Temple and Schur bounds for Cu₃Cr as a centred triangle

Site 1 is Cr³⁺ (s = 3/2); sites 2, 3, 4 are Cu²⁺ (s = 1/2). H = Σ J Sᵢ·Sⱼ over 6 bonds (model values, cm⁻¹):
J = 30 on 2–4
J = −16 on 2–3
J = −15 on 3–4
J = 10 on 1–3, 1–4
J = −10 on 1–2
Bound E(S), the lowest energy of total spin S, and find the ground state's spin.

Bounds are rounded outwards (lower ones down, upper ones up), and the squared elements w and the terms of Schur's sum are rounded up. Errors and differences come from the printed numbers.

With S(…) summing spins, H is H₀ = −15 S₃·S₄ + 10 S₁·S(3,4) − 10 S(1,3,4)·S₂ plus V = −6 S₂·S₃ + 40 S₂·S₄. If S(3,4) and S(1,3,4) have spins a and b, H₀ has Kambe's levels ε = −12.5 a(a+1) + 10 b(b+1) − 5 S(S+1) − 3.75. Piece by piece,
  −6 S₂·S₃ ≥ −6×(1/2)×(1/2) = −1.5
  40 S₂·S₄ ≥ −40×(1/2)×(1/2 + 1) = −30
So V ≥ −1.5 − 30 = −31.5.

By Weyl, a sector's nth level is at least its nth ε − 31.5; ρ is this bound for n = 2. Its first Kambe state has ⟨H⟩ = η ≥ E, where each bond of V adds J × projection factors × the dot product of the groups it joins. V's squared elements w to other states follow from 6j symbols, and only nonzero ones are listed. Temple gives E ≥ η − Σw/(ρ − η) if η < ρ. The Schur complement gives E ≥ L if L < ρ and Σ w/(ε − 31.5 − L) ≤ η − L.

S = 1, 3 multiplets: (a, b) = (1, 1/2) at ε = −31.25, (1, 3/2) at −1.25, (0, 3/2) at 23.75.
  η = −31.25 − 6×(−1/3)×(1/4) + 40×(−1/3)×(1/4) = −409/12, between −34.0834 and −34.0833, and ρ = −32.75.
  To (1, 3/2) at −1.25: w = (−6 + 40)²×5/36 < 160.56
  To (0, 3/2) at 23.75: w = (−6 − 40)²×1/12 < 176.34
  Temple: E ≥ −34.0834 − 336.9/1.3333 ≥ −286.77, worse than Weyl's −62.75.
  Schur: L = −48.56 works, as 160.56/15.81 + 176.34/40.81 ≤ 10.1556 + 4.321 = 14.4766 ≤ 14.4766.

S = 2, 3 multiplets: (a, b) = (1, 3/2) at ε = −21.25, (0, 3/2) at 3.75, (1, 5/2) at 28.75.
  η = −21.25 − 6×(2/15)×(3/4) + 40×(2/15)×(3/4) = −17.85, and ρ = −27.75.
  To (0, 3/2) at 3.75: w = (−6 − 40)²×3/80 = 79.35
  To (1, 5/2) at 28.75: w = (−6 + 40)²×9/100 = 104.04
  Temple fails, as η ≥ ρ.
  Schur: L = −33.97 works, as 79.35/6.22 + 104.04/31.22 ≤ 12.758 + 3.333 = 16.091 ≤ 16.12.

S = 0, 1 multiplet: (a, b) = (1, 1/2) at ε = −21.25.
  η = −21.25 − 6×(−1/3)×(−3/4) + 40×(−1/3)×(−3/4) = −12.75, which is E.

S = 3, 1 multiplet: (a, b) = (1, 5/2) at ε = −1.25.
  η = −1.25 − 6×(1/5)×(5/4) + 40×(1/5)×(5/4) = 7.25, which is E.

Diagonalization certifies −43.895 ≤ E(1) ≤ −43.894. Errors from that upper end, relative to η − E ≈ −34.0833 + 43.894 = 9.8107, with Schur and Ritz keeping the lowest Kambe states exactly:
  Weyl: ≥ −62.75 (192%)
  Temple: ≥ −286.77 (2476%)
  1 state: ≥ −48.56 (48%), ≤ −34.0833 (100%)
  2 states: ≥ −47.43 (36%), ≤ −39.07 (49%)
With the true second level, about −4.093, in place of ρ, Temple's formula would give −34.0833 − 336.9/29.9903 ≈ −45.32, an error of 15%.

So S = 1 is lowest, by between −33.97 + 43.894 = 9.924 and −17.85 + 43.895 = 26.045 cm⁻¹.